Ground state of 18 particles with the Coulomb repulsion 1/r in a hard-walled disc

18 identical classical particles are confined to the disc ρ ≤ 1 in 2 dimensions. Each of the 153 pairs adds v = 1/r, with r the straight-line distance. Enclose the lowest energy E₀ over all configurations.

Bounds, including the cost of any other n, are rounded outwards (lower ones down, upper ones up). Gaps come from the printed bounds.

The tangent in r² at r = 1.46 gives v ≥ 1.0273 − 0.16067r² (rounded outwards). All points lie in a ball of squared radius 1, so Σ_pairs r² ≤ 324, and E₀ ≥ 105.1. A regular 18-gon at ρ = 1 has the distances 0.347, 0.684, 1, 1.286, 1.532, 1.732, 1.879, 1.97, 2. Unrounded, they give v = 2.8794, 1.4619, 1.0000, 0.77786, 0.65270, 0.57735, 0.53209, 0.50771, 0.50000, so E₀ ≤ 155.51.

The best of 600 numerical descents (2 mirror lines), with its particles grouped by ρ, and with distances and energies from the unrounded positions:
particles | ρ | azimuths φ (°) | nearest r | Σv within
2 | 0.306 | 101 281 | 0.612 | 1.6334
16 | 1 | 0 22 44 67 90 113 135 158 180 202 224 247 270 293 315 338 | 0.38 to 0.39 | 118.0722
Pairs between rows add 32.7724. The total, verified and rounded up, gives E₀ ≤ 152.478.

Let K(x, x′) = Σ_m K_m(ρ, ρ′) cos m(φ − φ′). If each K_m is a positive semidefinite form in a few functions of ρ, then Σ_ij K, with i = j included, is a sum of squares. Subtracting it and sharing the one-body terms among the pairs gives E₀ ≥ 153 min [v − 2K(x, x′) + W(x) + W(x′)] with W = −K(x, x)/17. With functions adapted to the trial configuration above, a semidefinite program picks K at sampled positions, and the minimum is then bounded rigorously on small cells that cover all positions. Its dual, the relaxed optimum, is a pair distribution that no configuration need have. The table gives its (uncertified) particle count and mean ρ in zones cut midway between the rows above. Gaps are relative to 18a|v′(a)| = 46.3, with a = 0.389 the median nearest distance.
functions for m = 0, 1, … | relaxed optimum | lower bound | gap | seconds
3 2 1 1 | 0.01 at 0.34, 17.99 at 1 | 130.8 | 47% | 6.5
4 3 2 1 1 1 1 | 1 at ≈0, 17 at 1 | 146.04 | 14% | 7.7
5 4 3 3 2 2 1 1 1 1 1 | 2 at 0.32, 16 at 1 | 151.724 | 1.6% | 8.3
7 5 5 5 4 4 3 3 2 2 2 1 1 1 1 | 2.11 at 0.32, 15.89 at 1 | 152.453 | 0.054% | 13
9 8 7 7 6 6 5 5 4 4 3 3 3 2 2 2 2 1 1 1 1 1 | 2.11 at 0.32, 15.89 at 1 | 152.454 | 0.052% | 11

A harmonic costs nothing on a thin ring where its own sum vanishes. On the trial's largest row, the unrounded angles give Σ_ij cos m(φ − φ′) = 0, 0.02, 0, 0.0002, 0, 4×10⁻⁶, 0, 8×10⁻⁷, 0, 4×10⁻⁵, 0, 0.01, 0, 0.85 for m = 1 to 14. Of the best kernel's gap of 0.024 (with shares from unrounded values), 14% is the trial's Σ_ij K, led by m = 0 (6%) and m = 2 (5%). Passing from sampled positions to whole cells loses 68%, and the rest is pairs above the minimum.

The number n of particles with ρ < 0.65625 is 2 in the trial and 2.11 in the best kernel's relaxed optimum. Once n is fixed, pairs with two, one or no particles there can have separate minima. For n = 2 a new kernel gives 1 × 0.748427 + 32 × 0.997764 + 120 × 0.998206 ≥ 152.461. One more kernel is made for n = 0 to 1 together and one for n = 3 to 18 together (24 s in all), and each n takes the best bound from any kernel, the earlier ones included:
n | E, at least
0 | 154.695
1 | 153.027
2 | 152.461
3 | 152.739
4 | 153.358
5 to 18 | 154.008
Every ground state thus has n = 2, and any other n costs at least 0.26 more. In all, 152.461 ≤ E₀ ≤ 152.478, a gap of 0.037% against the tangent's 102%.